Certified correlations of the spin-1 Heisenberg bond-alternating chain with biquadratic exchange

Each cell n ∈ ℤ has spins aₙ and bₙ of length 1 (ħ = 1), and

H = Σₙ [−aₙ·bₙ + 0.5 bₙ·aₙ₊₁ − 0.2 (aₙ·bₙ)² + 0.1 (bₙ·aₙ₊₁)²].

Bound the mean of O = aₙ·aₙ₊₁, averaged over n, in every ground state, and then other correlations.

Bounds are rounded outwards (lower ones down, upper ones up). Widths come from the printed bounds.

The spectrum of O runs from −2 to 1. A matrix-product state of bond dimension χ = 48 has energy at most U = −1.6214 per cell. A ground state of H is a trial state for H + tΣₙO, so if that operator's energy is at least L(t), then t⟨O⟩ ≥ L(t) − U.

For t = 1, that operator is the sum of the translates of

K = −0.1 a₁·b₁ − 0.9 a₂·b₂ + 0.5 b₁·a₂ − 0.35 (a₁·b₁)² + 0.15 (a₂·b₂)² + 0.05 (b₁·a₂)² + 0.05 (b₂·a₃)² + 0.5 a₁·a₂ + 0.5 a₂·a₃.

The lowest sectors of K begin at −2.544 for total spin 0, −2.96503 for 1 and −2.713 for 2. So ⟨O⟩ ≥ (−2.966 + 1.6214)/1 ≥ −1.345.

For t = −0.25, take

K = −0.34 a₁·b₁ − 0.66 a₂·b₂ + 0.335 b₁·a₂ + 0.165 b₂·a₃ − 0.355 (a₁·b₁)² + 0.155 (a₂·b₂)² + 0.115 (b₁·a₂)² − 0.015 (b₂·a₃)² − 0.075 a₁·a₂ − 0.175 a₂·a₃.

The lowest sectors of K begin at −1.365 for total spin 0, −1.3667 for 1 and −1.3671 for 2. So ⟨O⟩ ≤ (−1.368 + 1.6214)/(−0.25) ≤ −1.013.

Averaged over translations, any state's density matrix on the consecutive sites a₁, b₁, a₂, b₂, a₃, b₃, a₄ (written a₁…a₄) has equal marginals on its first and last five spins. Minimizing the energy over all such matrices, at round values of t picked with hindsight from the optimization below, gives:

t | L(t) | ⟨O⟩
−0.5 | −1.327 | ≤ −0.588
−0.2 | −1.4083 | ≤ −1.065
−0.1 | −1.5214 | ≤ −1.000
0.2 | −1.8760 | ≥ −1.273
0.5 | −2.246 | ≥ −1.250
1 | −2.884 | ≥ −1.263

With t optimized for each side, and shown rounded, the interval closes as follows. Each row rests on separate certificates, which are not printed. Widths are fractions of the operator's spectral range.

best cluster tried of each length, by L(0) | L(0) | best t (lower, upper) | ⟨O⟩ | width | time
a₁b₁a₂ | −1.700 | 0.82, −0.223 | −1.618 to −0.993 | 21% | 0.06 s
a₁…b₂ | −1.700 | 0.82, −0.223 | −1.618 to −0.993 | 21% | 0.4 s
a₁…a₃ | −1.657 | 0.816, −0.2279 | −1.342 to −1.045 | 9.9% | 0.2 s
a₁…b₃ | −1.639 | 0.486, −0.227 | −1.251 to −1.067 | 6.1% | 0.3 s
a₁…a₄ | −1.638 | 0.47, −0.233 | −1.249 to −1.070 | 6.0% | 1 s

Without any U, a₁…a₄ allows −1.501 to 1; with U = −1.49999 (χ = 1), −1.355 to −0.579; with U = −1.58 (χ = 2), −1.304 to −0.894; with U = −1.6126 (χ = 4), −1.265 to −1.033; with U = −1.619 (χ = 8), −1.254 to −1.060.

The same method bounds other means. The last two columns, from the density matrix that gives L(0) and from the trial state, are uncertified.

operator | spectral range | proved on a₁…a₄ | width | at L(0) | trial state
aₙ·bₙ | 3 | 0.920 to 0.996 | 2.5% | 0.970 | 0.965
bₙ·aₙ₊₁ | 3 | −1.561 to −1.322 | 8.0% | −1.446 | −1.411
(aₙ·bₙ)² | 3 | 1 to 1.020 | 0.67% | 1.000 | 1.000
(bₙ·aₙ₊₁)² | 3 | 2.311 to 2.816 | 17% | 2.561 | 2.493
aₙ·aₙ₊₁ | 3 | −1.249 to −1.070 | 6.0% | −1.172 | −1.111
aₙ·bₙ₊₁ | 3 | −1.258 to −0.904 | 12% | −1.100 | −1.006
bₙ·aₙ₊₂ | 3 | 0.762 to 0.996 | 7.8% | 0.968 | 0.850
aₙ·aₙ₊₂ | 3 | 0.673 to 0.997 | 11% | 0.953 | 0.776
aₙ·bₙ₊₂ | 3 | 0.596 to 0.998 | 13% | 0.968 | 0.718

These averages over n have consequences. The spins bₙ and aₙ₊₁ are entangled for at least some n, as −1.322 < −1, the limit for separable states. The spins aₙ and aₙ₊₁ are entangled for at least some n, as −1.07 < −1.